Relaxation rate of a birth–death process with self-repressed production

A count n = 0, 1, 2, … rises by one at rate b(n) = 3n + 20/(n + 1) (division + self-repressed production) and falls by one at rate d(n) = 6n + min(n, 6) (decay + service). Bound the generator's gap Δ, with no cut-off on n.

Bounds are rounded outwards (lower ones down, upper ones up), and the constant B in Hardy's inequality is rounded up. Percentages come from the printed bounds.

For any observable f, the differences f(n+1) − f(n) decay under a tridiagonal matrix whose row n is −d(n), a(n) = b(n) + d(n+1), −b(n+1). Constants drop out, so its lowest level is Δ. A positive trial vector with successive ratios v(n) gives Chen's Barta-type bound Δ ≥ inf κ(n), κ = a(n) − d(n)/v(n−1) − b(n+1)v(n).
With v = 1, κ = (3n² + 9n + 26)/[(n + 1)(n + 2)] for n ≥ 6, and runs 14, 22/3, 17/3, 5, 14/3, 94/21, …. Its infimum is the limit n → ∞, so Δ ≥ 3.
With v = 7/6, κ = (15n³ + 186n² + 313n + 982)/[42(n + 1)(n + 2)] for n ≥ 6, and runs 71/6, 56/9, 16/3, 16/3, 101/18, 6, …. Its least value is at n = 2, so Δ ≥ 16/3.

From π(n+1)/π(n) = b(n)/d(n+1), the equilibrium π runs 0.105, 0.299, 0.278, 0.167, 0.084, 0.038, 0.017, 0.0073, 0.0032, …, with median 2. Hardy's inequality gives Δ ≥ 1/(4B), where B is the largest product of a tail's probability and the resistance Σ1/(πb) between it and the median. From the unrounded π, the largest on each side are 0.4035 × 0.2574 for n ≤ 1 and 0.1516 × 0.7111 for n ≥ 4. So Δ ≥ 1/(4 × 0.108) ≥ 2.31.

To force κ ≥ x, take p(n) = b(n+1)v(n) from the pivots p(n) = a(n) − x − b(n)d(n)/p(n−1):
n | b | d | a | p at x = 5.9, rounded down | at 6, up
0 | 20 | 0 | 27 | 21.1 | 21
1 | 13 | 7 | 27 | 16.78 | 16.67
2 | 38/3 | 14 | 101/3 | 17.19 | 17.03
3 | 14 | 21 | 42 | 18.99 | 18.74
4 | 16 | 28 | 51 | 21.5 | 21.1
5 | 55/3 | 35 | 181/3 | 24.58 | 23.93
6 | 146/7 | 42 | 482/7 | 27.31 | 26.26
7 | 23.5 | 48 | 77.5 | 30.29 | 28.55
8 | 236/9 | 54 | 776/9 | 33.57 | 30.63
9 | 29 | 60 | 95 | 37.26 | 32.2
10 | 350/11 | 66 | 1142/11 | 41.55 | 32.61
11 | 104/3 | 72 | 338/3 | 46.69 | 30.13
12 | 488/13 | 78 | 1580/13 | – | 18.36
13 | 283/7 | 84 | 913/7 | – | −60.53
As p(11) ≥ (6/5)b(12), continue with v = 6/5. Then κ(12 + j) − 5.9 ≥ (4j³ + 131j² + 1309j + 3866)/[10(j + 13)(j + 14)] ≥ 0, so Δ ≥ 5.9. The pivot −60.53 shows that a finite block has a level at or below 6, so Δ ≤ 6.

The same two tests, with x optimized:
pivots kept | tail v | Δ ≥ | Δ ≤ | width over the best upper bound | seconds
4 | 11/9 | 5.68 | 9.75 | 68% | 0.04
7 | 6/5 | 5.82 | 6.87 | 18% | 0.05
11 | 10/9 | 5.9450 | 6.10 | 2.6% | 0.05
15 | 11/10 | 5.9513 | 5.973 | 0.36% | 0.04
19 | 11/10 | 5.95276 | 5.9553 | 0.043% | 0.06
22 | 21/20 | 5.95301 | 5.95341 | 0.0067% | 0.05
26 | 21/20 | 5.95301 | 5.95306 | <0.001% | 0.05

So 5.95301 ≤ Δ ≤ 5.95306, a width of under 0.001% of the upper bound. Hardy reaches 39% of that bound, and v = 7/6 reaches 90%. The test function n has ⟨b⟩/Var n ≈ 14.6/2.27, about 1.08 times that bound (uncertified).